Error bounds on the quadrupole moment Θ_zz of carbon disulfide

Carbon disulfide, CS₂, is linear, in the order S–C–S along z. It has S–C = 1.56 Å. Ĥ is the Coulomb Hamiltonian of 12 electrons (26 more are frozen) in 10 orbitals: 6σg² 5σu² 2πu⁴ 2πg⁴ of Hartree–Fock (RHF) in cc-pVDZ, and the span of their 4 most occupied MP2 natural virtuals. Its rounded integrals define a finite-basis problem, not the continuum one. Energies are in mEh, with totals counted from E(RHF) = −832.926 Eh. The Fock levels are 6σg −678 (83% on S), 5σu −580 (77% on S), 2πu −524 (57% on S), 2πg −372 (100% on S), 3πu 103 (55% on C), 7σg 346 (65% on S) and 6σu 461 (60% on S). Percentages are uncertified weights of orbitals on sets of like atoms and, below, of vectors in excitations i → a of the RHF determinant (only the largest are listed).

ψ is the lowest of 1844 ¹Ag states (in D₂h), and A is the quadrupole moment Θ_zz, ½Σq(3z² − r²) over all charges q, about the centre of nuclear charge (in ea₀²). Operators are projected on these states. Enclose ⟨A⟩ in ψ from the means E, a and standard deviations σ, Δ of Ĥ, A in trial states φ: configuration interaction with at most a given number of unpaired electrons, the seniority. A sharp floor under the second level may be used. Bounds are rounded outwards. Widths are taken from the printed bounds; other table entries, intermediate steps and diagnostics use unrounded values.

As an exception, ratios quoted in the text come from the printed numbers. Bounds on sin θ and the margin after ± are rounded up, and the worst-case cos θ down.

The one-electron matrix of A has the rounded eigenvalues −15.78, −15.36, −9.32 (×2), −7.41 (×2), −3.63, −3.41, 0.31 (×2), and the nuclei and frozen electrons add 88.93. Filling the unrounded ones from either end with 6 pairs gives A₋ = −40.3 ≤ A ≤ A₊ = 46.5. Shell by shell, RHF gives 88.927 (nuclei and frozen electrons) − 2×11.442 (6σg) − 2×11.065 (5σu) − 4×3.063 (2πu) − 4×7.414 (2πg) ≈ 2.01. The determinant's Δ² = 4×4.59² (2πu → 3πu) + 2×5.82² (6σg → 7σg) + 2×5.74² (5σu → 6σu) ≈ 14.8², and its σ² = 384² is 21% 2πu² → 3πu², 16% 5σu 2πu → 3πu 6σu and 16% 2πg² → 3πu². The second ¹Ag level (78% 2πu → 3πu), rounded down, is β = 199. A verified Cholesky factorization of Ĥ − β plus a rank-one term proves that only ψ lies below it (this step needs the whole matrix, and is not timed below).

Write ψ = φ cos θ + χ sin θ, with χ ⊥ φ. Any admixture of levels above β adds to the spread of φ's energy, so (Temple, Eckart) tan θ ≤ σ/(β − E), which for seniority 4 is 59.02/(199 + 112.3): at worst, sin θ = 0.1863 and cos θ = 0.9824. If B ⪰ 0 has mean b in φ, Cauchy–Schwarz gives ⟨B⟩ ≥ ⟨ψ|B|φ⟩²/b ≥ (b cos θ − Δ sin θ)²/b for a positive bracket (Weinhold). Here a = 2.53 and Δ = 11.76. For B = A + 40.3 the bracket is 42.83×0.9824 − 11.76×0.1863 = 39.89, so ⟨A⟩ ≥ −40.3 + 39.89²/42.83 ≈ −3.2. For B = 46.5 − A the bracket is 43.97×0.9824 − 11.76×0.1863 = 41.01, so ⟨A⟩ ≤ 46.5 − 41.01²/43.97 ≈ 8.3. Without Δ, the bound a ± (A₊ − A₋) sin θ = 2.53 ± 16.2 is 2.8 times as wide.

The same steps for each trial state, with the milliseconds taken to find it, give:
φ | dimension | ms | E | σ | a | Δ | sin θ ≤ | lower | upper
RHF | 1 | <0.1 | 0.0 | 384 | 2.01 | 14.8 | 0.888 | −39.4 | 45.3
seniority 0 | 210 | 2 | −45.2 | 292 | 2.02 | 13.8 | 0.768 | −33.9 | 39.4
seniority 2 | 434 | 10 | −46.5 | 292 | 2.43 | 13.8 | 0.766 | −33.6 | 39.4
seniority 4 | 1214 | 170 | −112.3 | 59.0 | 2.53 | 11.8 | 0.187 | −3.2 | 8.3
seniority 6 | 1774 | 560 | −113.3 | 39.8 | 2.51 | 11.7 | 0.127 | −1.1 | 6.2

Every interval contains the RHF value, 2.01, so the direction of the correlation shift is not decided. The sign of ⟨A⟩ is left open. The width at seniority 6 is 14 times 0.506, the distance from RHF's 2.005 to the uncertified true 2.511.

Diagonalization (uncertified) gives E₀ = −113.95 and ⟨A⟩ = 2.511, and locates the slack. For some of the trial states, the table compares the bound on sin θ that an exact E₀ would allow with the true value, and then shows what the error χ is made of and how much it changes ⟨A⟩:
φ | E − E₀ | Eckart's √((E − E₀)/(β − E₀)) | true sin θ | χ | unsigned cosine of χ and (A − a)φ | linear term, sin 2θ ⟨χ, Aφ⟩ | ⟨A⟩ − a
seniority 4 | 1.6 | 0.073 | 0.030 | 45% quadruples | 0.030 | −0.021 | −0.020
seniority 6 | 0.65 | 0.046 | 0.017 | 87% quadruples | 0.014 | 0.0054 | 0.0056

At seniority 6, the bound on sin θ is 7.5 times the truth: it allows for an error only 313 above E₀, while the root-mean-square excitation is 2340. For seniority 6, (A − a)φ is 85% singles and χ mainly quadruples, and taking the two as parallel overstates the linear term 71-fold.

With seniority 6's sin θ ≤ 0.127, other observables are bounded too:
observable | range | RHF | a | Δ | lower | upper
electric field gradient at S, Σq(3z² − r²)/r⁵ over all other charges q, about that nucleus, averaged over the 2 such atoms (in a.u.) | [−10.5, 8.1] | 1.2 | 1.0 | 2.57 | 0.2 | 1.8
number of promoted electrons, the total occupation of the orbitals that RHF leaves empty | [0, 8] | 0 | 0.20 | 0.626 | 0.07 | 0.49

Varying S–C, with new orbitals, seniority 6 gives:
S–C | β − E | σ | sin θ ≤ | range | a | Δ | lower | upper
1.40 Å | 385 | 34.6 | 0.0894 | [−38.3, 37.9] | 1.0 | 10.5 | −1.2 | 3.2
1.56 Å | 312 | 39.8 | 0.127 | [−40.3, 46.5] | 2.5 | 11.7 | −1.1 | 6.2
1.80 Å | 228 | 48.6 | 0.209 | [−45, 60] | 5 | 13.5 | −3 | 13
2.10 Å | 160 | 51.5 | 0.307 | [−53, 77] | 6 | 15.6 | −9 | 22
2.50 Å | 124 | 32.6 | 0.254 | [−66, 94] | 5 | 17.8 | −9 | 20